Band bottom of a hexagonal array of quantum dots with plane group p3

A particle in the infinite continuum has H = −∇²/(4π²) + V. The cell is spanned by two unit vectors 120° apart. With centres in fractional coordinates, V = −1.5 in a disc of radius 0.21 centred at (0, 0); V = −0.8 in discs of radius 0.16 centred at (1/2, 0.45), (0.55, 0.05) and (0.95, 1/2); and V = 0 elsewhere. Bound its least energy E₀.

Bounds are rounded outwards (lower ones down, upper ones up), and each term in a sum's upper bound is rounded up. Percentage widths come from the printed numbers.

The discs fill f = π×0.21²/(√3/2) ≈ 0.15998 and 3×π×0.16²/(√3/2) ≈ 0.2786 of the cell. So ⟨V⟩ ≈ −0.46285, its variance is σ² ≈ 0.3240, and −1.5 ≤ E₀ ≤ −0.462. Wave vectors are listed in the reciprocal basis, so exp(2πi G·r) is periodic for integers G = (h, j), and |G|² = (4/3)[h² + hj + j²]. The ground state is periodic, and every wave but the constant has kinetic energy t = |G|² ≥ 4/3. Temple's bound is ⟨V⟩ − σ²/(4/3 − 1.5 − ⟨V⟩) ≥ −1.56, no better than min V. Capping all those t at 4/3 lowers H to 4/3 + V minus 4/3 times the projector on the constant. So E is a lower bound if 4/3 + V − E is positive, with harmonic mean at least 4/3. At E = −0.765 that mean is 1/(0.15998/(4/3 − 0.735) + 0.2786/(4/3 − 0.035) + 0.56142/(4/3 + 0.765)) ≈ 1.3342.

The Fourier coefficients are V(G) = Σ V f F S, where F = 2J₁(x)/x at x = 2π|G| × radius, and S is the mean of exp(−2πi G·r) over the centres. Let w sum |V(G)|² over a set of equivalent G, so that by Parseval the w total σ². Off the constant, H ≥ t − 1.5, so by the Schur complement any E below −1/6 with Σ w/(t − 1.5 − E) ≤ ⟨V⟩ − E is a lower bound. Try E = −0.674, with F and w calculated from unrounded values:

G | count | t | x | F | S | w | w/(t − 0.826) ≤
(1, 0) | 6 | 4/3 | 1.52, 1.16 | 0.737, 0.841 | 1, −0.333 + 0.206i | 0.08732 | 0.1722
(1, 1) | 6 | 4 | 2.64, 2.01 | 0.348, 0.573 | 1, −0.270 + 0.196i | 0.01827 | 0.0058
(2, 0) | 6 | 16/3 | 3.05, 2.32 | 0.211, 0.462 | 1, 0.873 | 0.1183 | 0.0263
(1, 2) | 6 | 28/3 | 4.03, 3.07 | −0.039, 0.203 | 1, −0.149 + 0.177i | 0.00192 | 0.0003
(2, 1) | 6 | 28/3 | 4.03, 3.07 | −0.039, 0.203 | 1, −0.391 − 0.569i | 0.00834 | 0.0010
(3, 0) | 6 | 12 | 4.57, 3.48 | −0.109, 0.083 | 1, −0.333 + 0.539i | 0.00688 | 0.0007
(2, 2) | 6 | 16 | 5.28, 4.02 | −0.131, −0.037 | 1, 0.642 + 0.075i | 0.00809 | 0.0006
(1, 3) | 6 | 52/3 | 5.49, 4.19 | −0.124, −0.064 | 1, −0.224 + 0.484i | 0.00455 | 0.0003
(3, 1) | 6 | 52/3 | 5.49, 4.19 | −0.124, −0.064 | 1, 0.018 + 0.150i | 0.00547 | 0.0004

The remaining 0.0649, or 20% of σ², has t ≥ 64/3 and adds at most 0.0032. The total, 0.2108, is under ⟨V⟩ − E ≥ 0.2111, so E₀ ≥ −0.674, which beats −0.765.

Now keep all waves below t = Λ, and write [g] for a function's matrix in them. Schur's bound subtracts ([V²] − [V]²)/(Λ − 1.5 − E) from [V]. Capping the kinetic energy at Λ replaces [V] by [1/(Λ + V − E)]⁻¹ − Λ + E, since a positive g is at least [1/g]⁻¹. Either way, E is a lower bound if t plus that matrix has no eigenvalue below E.

waves | Λ | Ritz (upper) | Schur | capped | width/(⟨V⟩ − E₀) | time
1 | 4/3 | −0.46 | −0.91 | −0.77 | 235% | 4 ms
7 | 4 | −0.548 | −0.655 | −0.629 | 61% | 4 ms
19 | 28/3 | −0.591 | −0.605 | −0.604 | 9.8% | 5 ms
73 | 28 | −0.5943 | −0.5967 | −0.5966 | 1.7% | 17 ms
199 | 76 | −0.59483 | −0.59540 | −0.59540 | 0.43% | 0.1 s
595 | 676/3 | −0.59500 | −0.59512 | −0.59512 | 0.091% | 2.3 s

So −0.59512 ≤ E₀ ≤ −0.59500. The table's percentages take ⟨V⟩ − E₀ as 0.13215. From 73 waves on, the width falls about as Λ^−1.4. The Ritz state has kinetic energy 0.17, and 41% and 18% of its weight in the two sets of discs, which fill 16% and 28%.

Second-order perturbation theory has Σw/t ≈ 0.0655 + 0.0046 + 0.0222 + 0.0002 + 0.0009 + 0.0006 + 0.0005 + 0.0003 + 0.0003, plus at most 0.0031. Its energy, in [−0.562, −0.557], is provably too high.

At other strengths:

V scaled by | ⟨V⟩ | capped, one wave | E₀ from 199 waves
−1 | 0.463 | 0.286 | [0.3870, 0.3874]
0.25 | −0.116 | −0.133 | [−0.1223, −0.1221]
1 | −0.463 | −0.765 | [−0.59540, −0.59483]
4 | −1.851 | −4.948 | [−4.1335, −4.1270]